Lower bounds from spin-reflection positivity for the Petersen graph in the attractive Hubbard model

The 10 sites have one orbital each, and the 15 bonds are 1–2–3–4–5, 1–5, 1–6, 2–7, 3–8, 4–9, 5–10, 6–8, 6–9, 7–9, 7–10 and 8–10. The Hamiltonian is H = −t Σ hᵢⱼ + U Σ nᵢ↑nᵢ↓, where hᵢⱼ = Σσ (c†ᵢσ cⱼσ + h.c.) hops along a bond. Here t = 1 and U = −1, so energies are in units of t.

E(N) is the lowest energy of this finite lattice model with N electrons. We certify E(4) and its even neighbours.

Bounds are rounded outwards (lower ones down, upper ones up), unless marked ≈. Differences and percentages come from the printed numbers, and errors marked < are rounded up.

Every multiplet of 4 electrons has a state with two of each spin. Its amplitudes form a 45×45 matrix W, indexed by the up and down occupations a and b. H acts as L(W) = TW + WT + D∘W, where T is the one-body operator for two spinless fermions, ∘ multiplies entries and D(a, b) = −a·b. So D is minus a Gram matrix.

Replacing a Hermitian W by |W| can't raise that term and changes no other, so some lowest state has W₀ ⪰ 0 (Lieb). If W ≻ 0 and L(W) ⪰ eW, then E(4) tr(W₀W) = tr(W₀L(W)) ≥ e tr(W₀W). This matrix form of Barta's bound needs only 45×45 factorizations for 2,025 amplitudes. The one-electron levels are −3, −1 (five times) and 2 (four times). W = 1 has L(W) = 2T − 2, so the lowest two give e ≈ 2×(−4.000) − 2 = −10.000. The best determinant found gives −8.61223 and a converged Lanczos vector −8.87065. Errors below are measured from the latter, as shares of the correlation energy between the two, 0.25842.

The matrix exp(−βT) is a number-projected BCS state, and multiplying its entries by exp(−gD), a Gutzwiller factor, keeps it positive. With tr W² = 1 and δ = 10⁻⁷ added to the diagonal, the largest e and the Rayleigh quotient bracket E(4) (a dash is below −100):

β | g = 0 | g = 0.05 | g = 0.1 | g = 0.2 | g = 0.3
0.3 | [−9.28, −6.8] | [−9.30, −6.7] | [−9.32, −6.5] | [−9.36, −6.2] | [−9.40, −5.9]
0.5 | [−9.08, −8.13] | [−9.10, −8.04] | [−9.12, −7.93] | [−9.16, −7.6] | [−9.21, −7.4]
0.7 | [−9.04, −8.60] | [−9.01, −8.55] | [−9.01, −8.50] | [−9.05, −8.34] | [−9.10, −8.14]
1.5 | [–, −8.829] | [−27, −8.853] | [−11.2, −8.8648] | [−8.908, −8.846] | [−8.967, −8.774]
3 | [–, −8.802] | [−33, −8.835] | [−14.1, −8.857] | [−10.0, −8.8622] | [−8.946, −8.815]
10 | [–, −8.800] | [−33, −8.834] | [−15.2, −8.855] | [−10.3, −8.8619] | [−8.945, −8.816]

The best lower bound here, at β = 1.5 and g = 0.2, errs by 14%, and the best upper bound, at β = 1.5 and g = 0.1, by 2.3%. The latter state's own lower bound is worse than that of W = 1. Lanczos vectors grown from W = 1 needn't be positive, so δ is tuned for their lower bounds.

steps | least eigenvalue of W | δ | E(4) ≥ | error | E(4) ≤ | error
4 | −0.01 | 0.1 | −9.07 | 77% | −8.814 | 22%
8 | 9×10⁻⁴ | 10⁻⁴ | −8.87095 | 0.12% | −8.87065 | <0.004%

After 13 Lanczos steps, W's eigenvalues begin 0.445, 0.445, 0.445, 0.445 and 0.445. With δ = 10⁻⁷ it proves −8.87067 ≤ E(4) ≤ −8.87065, in <0.01 s. Other sectors go the same way.

N | size of W | free electrons | E(N) ≥ | E(N) ≤ | E(N) − E(N − 2)
2 | 10 | −6.000 | −6.1192 | −6.1191 | –
4 | 45 | −8.000 | −8.8707 | −8.8706 | [−2.7516, −2.7514]
6 | 120 | −10.000 | −11.6053 | −11.6052 | [−2.7347, −2.7345]
8 | 210 | −12.000 | −14.3229 | −14.3228 | [−2.7177, −2.7175]

So at N = 4 the next pair costs 0.0167 to 0.0171 more than the last, against 0.000 for free electrons.